Completing the square for a three-term power-law potential in two dimensions

(a) A particle in two dimensions has H = −∇² + V with V = 9r³ − 2r² + 8/r² (ħ²/2m = 1). E₀ is its lowest energy with angular momentum ℓ = 1. Bound E₀ from below by factorizing H, and from above by a trial state.
(b) As in (a), with V = 9r³ − 4r² + 8/r².
(c) As in (a), with V = 9r³ − 9r² + 8/r².

Bounds are rounded outwards (lower ones down, upper ones up). Gaps, and the percentages by which bounds miss, come from the rounded numbers as printed.

(a) Writing ψ = re^(iθ)f(r) makes f a radial function in 4 dimensions, with ∇²f = f″ + 3f′/r and weight r³.

For real W(r), integrating ‖f′ + Wf‖² by parts gives H = A†A + U, with A = d/dr + W and U = V + div W − W², where div W = W′ + 3W/r (it is enough to treat f that vanish near r = 0). As A†A ≥ 0, E₀ ≥ inf U, and a number lies under U if the difference can be written with no negative term.

With W = ar, U = 9r³ − (a² + 2)r² + 4a + 8/r², and inf U is largest near a = 1.97. For W = 2r,
  div W = 8 and W² = 4r²
  U = 9r³ − 6r² + 8 + 8/r²
  r²(U − 151/8) = 9r⁵ − 6r⁴ − 87r²/8 + 8 = (r − 1)²(9r³ + 12r² + 15r + 6) + (9/8)(r − 4/3)² ≥ 0
so E₀ ≥ 151/8 > 18.87.

With W = br + a, U = 9r³ − (b² + 2)r² − 2abr + 4b − a² + 3a/r + 8/r², and inf U is largest near a = −4.42 and b = 6.04. For W = 6r − 35/8,
  div W = 24 − 105/(8r) and W² = 36r² − 105r/2 + 1225/64
  U = 9r³ − 38r² + 105r/2 + 311/64 − 105/(8r) + 8/r²
  r²(U − 185/8) = 9r⁵ − 38r⁴ + 105r³/2 − 1169r²/64 − 105r/8 + 8 = (r − 7/8)²[(r − 3/2)²(9r + 1337/288) + 31r²/288 + 67r/192] + 189r/4096 + 23/8192 ≥ 0
so E₀ ≥ 185/8 > 23.12.

Upper bound. The mean energy of any trial state is at least E₀. The state f = r² e^(−a²r²/2) has ⟨rⁿ⁺²⟩/⟨rⁿ⟩ = (n + 8)/(2a²) and ⟨r⟩ = 35√π/(32a), and kinetic energy 4a²/3. So ⟨H⟩ = 4a²/3 + 2835√π/(64a³) − 8/a² + 8a²/3, which has a minimum near a = 1.91, and a = 23/12 gives E₀ ≤ 529/108 + 76545√π/12167 − 1152/529 + 529/54 < 23.67.

So 23.12 ≤ E₀ ≤ 23.67, a gap of 6.2% of the height above the bottom of the well (8.86). Numerically (uncertified) E₀ ≈ 23.614. On the same scale the lower bounds 18.87 and 23.12 miss it by 54% and 5.6%, and the upper by 0.63%. In the numerical state, and for the last W, ⟨A†A⟩ makes up 16% of E₀ − 185/8 and ⟨U − 185/8⟩ the other 84%.

(b) With W = ar, U = 9r³ − (a² + 4)r² + 4a + 8/r², and inf U is largest near a = 1.83. For W = 3r/2,
  div W = 6 and W² = 9r²/4
  U = 9r³ − 25r²/4 + 6 + 8/r²
  r²(U − 50/3) = 9r⁵ − 25r⁴/4 − 32r²/3 + 8 = (r − 1)²(9r³ + 47r²/4 + 29r/2 + 5/4) + (16/3)(r − 9/8)² ≥ 0
so E₀ ≥ 50/3 > 16.666.

With W = br + a, U = 9r³ − (b² + 4)r² − 2abr + 4b − a² + 3a/r + 8/r², and inf U is largest near a = −4.48 and b = 5.84. For W = 29r/5 − 89/20,
  div W = 116/5 − 267/(20r) and W² = 841r²/25 − 2581r/50 + 7921/400
  U = 9r³ − 941r²/25 + 2581r/50 + 1359/400 − 267/(20r) + 8/r²
  r²(U − 419/20) = 9r⁵ − 941r⁴/25 + 2581r³/50 − 7021r²/400 − 267r/20 + 8 = (r − 7/8)²[(r − 3/2)²(9r + 1337/288) + 3367r²/7200 + 19r/192] + 257r/20480 + 23/8192 ≥ 0
so E₀ ≥ 419/20 = 20.95.

Upper bound. The state f = r² e^(−a²r²/2) has ⟨rⁿ⁺²⟩/⟨rⁿ⟩ = (n + 8)/(2a²) and ⟨r⟩ = 35√π/(32a), and kinetic energy 4a²/3. So ⟨H⟩ = 4a²/3 + 2835√π/(64a³) − 16/a² + 8a²/3, which has a minimum near a = 1.86, and a = 15/8 gives E₀ ≤ 75/16 + 168√π/25 − 1024/225 + 75/8 < 21.423.

So 20.950 ≤ E₀ ≤ 21.423, a gap of 5.6% of the height above the bottom of the well (8.40). Numerically (uncertified) E₀ ≈ 21.3484. On the same scale the lower bounds 16.666 and 20.950 miss it by 56% and 4.7%, and the upper by 0.89%. In the numerical state, and for the last W, ⟨A†A⟩ makes up 15% of E₀ − 419/20 and ⟨U − 419/20⟩ the other 85%.

(c) With W = ar, U = 9r³ − (a² + 9)r² + 4a + 8/r², and inf U is largest near a = 1.49. For W = 3r/2,
  div W = 6 and W² = 9r²/4
  U = 9r³ − 45r²/4 + 6 + 8/r²
  r²(U − 65/6) = 9r⁵ − 45r⁴/4 − 29r²/6 + 8 = (r − 7/6)²(9r³ + 39r²/4 + 21r/2 + 717/220) + (8281/2640)(r − 97/91)² ≥ 0
so E₀ ≥ 65/6 > 10.83.

Upper bound. The state f = r² e^(−a²r²/2) has ⟨rⁿ⁺²⟩/⟨rⁿ⟩ = (n + 8)/(2a²) and ⟨r⟩ = 35√π/(32a), and kinetic energy 4a²/3. So ⟨H⟩ = 4a²/3 + 2835√π/(64a³) − 36/a² + 8a²/3, which has a minimum near a = 1.70, and a = 7/4 gives E₀ ≤ 49/12 + 405√π/49 − 576/49 + 49/6 < 15.15.

So 10.83 ≤ E₀ ≤ 15.15, a gap of 60% of the height above the bottom of the well (7.26). Numerically (uncertified) E₀ ≈ 14.958. On the same scale the lower bound misses it by 57%, and the upper by 2.6%. In the numerical state, ⟨A†A⟩ makes up 34% of E₀ − 65/6 and ⟨U − 65/6⟩ the other 66%.